Sharing out the kinetic energy in LiH₆⁸⁺ as a hexagonal pyramid

Nuclei 1–6 (charge 1) are at height z = 0, 1.5 from the z axis, at azimuths 0°, 60°, …, 300°; nucleus 7 (charge 3) is at (0,0,0.9). They are held fixed. An electron in ℝ³, at distances r₁, …, r₇ from them, has H = −½Δ − 1/r₁ − … − 1/r₆ − 3/r₇ in atomic units. How well do fragments of fewer than 7 nuclei bound its ground energy E from below?

Bounds are rounded outwards (lower ones down, upper ones up). Gaps, and the percentages of them closed, come from the printed bounds.

The point group C₆v makes the sites within {1–6} equivalent. The distances are
site | to 1 | to 2 | to 3 | to 4 | to 5 | to 6 | to 7
1 | 0 | 1.5 | 2.60 | 3 | 2.60 | 1.5 | 1.75
7 | 1.75 | 1.75 | 1.75 | 1.75 | 1.75 | 1.75 | 0

If H is an average of Hamiltonians with charges on fewer sites, E is at least the average of their ground energies, since H's ground state is a trial state for each of these fragments. If each fragment's weight is shared among its images under C₆v, it's enough to match the total charges 6 on {1–6} and 3 on {7}. Single atoms do best with charge 9 each and the weights 2/3 and 1/3, which gives E ≥ −40.5. For more sites, a search with linear programs picks weights, and charges in steps of 0.5. Beyond pairs it skips some sets of sites, favouring the most spread out. Pairs are certified in spheroidal coordinates, larger fragments by Birman–Schwinger.

With nearest-neighbour pairs:
−½Δ − 4.5/r₁ − 4.5/r₂ (sites 1.5 apart) ≥ −13.27, weight 1/3
−½Δ − 4.5/r₁ − 4.5/r₇ (sites 1.75 apart) ≥ −12.76, weight 2/3
The charges add up: (1/3)(9) + (2/3)(4.5) = 6 on {1–6}; (2/3)(4.5) = 3 on {7}. So E ≥ −(1/3)(13.27) − (2/3)(12.76) ≥ −12.93.

With all pairs:
−½Δ − 4.5/r₁ − 4.5/r₄ (sites 3 apart) ≥ −11.63, weight 1/3
−½Δ − 4.5/r₁ − 4.5/r₇ (sites 1.75 apart) ≥ −12.76, weight 2/3
The charges add up: (1/3)(9) + (2/3)(4.5) = 6 on {1–6}; (2/3)(4.5) = 3 on {7}. So E ≥ −(1/3)(11.63) − (2/3)(12.76) ≥ −12.39.

With triples:
−½Δ − 3/r₁ − 3/r₄ − 3/r₇ (sites 3, 1.75, 1.75 apart) ≥ −8.03, weight 1
Its images average to H, so E ≥ −8.03.

With quadruples:
−½Δ − 2/r₁ − 2/r₃ − 2/r₅ − 3/r₇ (sites 2.60, 2.60, 1.75, 2.60, 1.75, 1.75 apart) ≥ −7.99, weight 1
Its images average to H, so E ≥ −7.99.

All 7 nuclei together, with 17 Sturmian shells each, give −7.980 ≤ E ≤ −7.925 in 4.2 s. Gaps are measured from −7.925.
fragments | site sets tried | lower | gap/(−E) | previous gap closed | added time
atoms | 2 | −40.5 | 411% | – | –
nearest-neighbour pairs | 2 | −12.93 | 63% | 85% | 0.2 s
all pairs | 4 | −12.39 | 56% | 11% | 0.2 s
triples | 5 | −8.03 | 1.3% | 98% | 9.1 s
quadruples | 5 | −7.99 | 0.82% | 38% | 15 s
About 43% of the last gap is slack in the fragments' own floors, judging by uncertified energies.

By weight, the chosen pairs are 2.17 apart, against 2.10 over all 21 pairs. Searching again without one pair and its equivalents takes −12.39 to −19.01 for {1,7} and −12.47 for {1,4}. The pair bound lets each fragment choose its own state, with these uncertified moments:
state | ⟨−½Δ⟩ | ⟨1/r⟩ at 1–6 | ⟨1/r⟩ at 7
{1,4}, charges 4.5, 4.5 | 10.1 | 2.42 | –
{1,7}, charges 4.5, 4.5 | 9.83 | 2.51 | 2.51
all 7 | 4.4 | 0.581 | 2.96
On average they pay 9.92 of kinetic energy for 22.3 of attraction, where the real state pays 4.4 for 12.3.

The nuclei repel by at least 17.59, so the −12.93 from nearest-neighbour pairs, unlike the atoms' bound, puts this geometry above −4.5, the energy of Li²⁺ and 6 distant bare nuclei.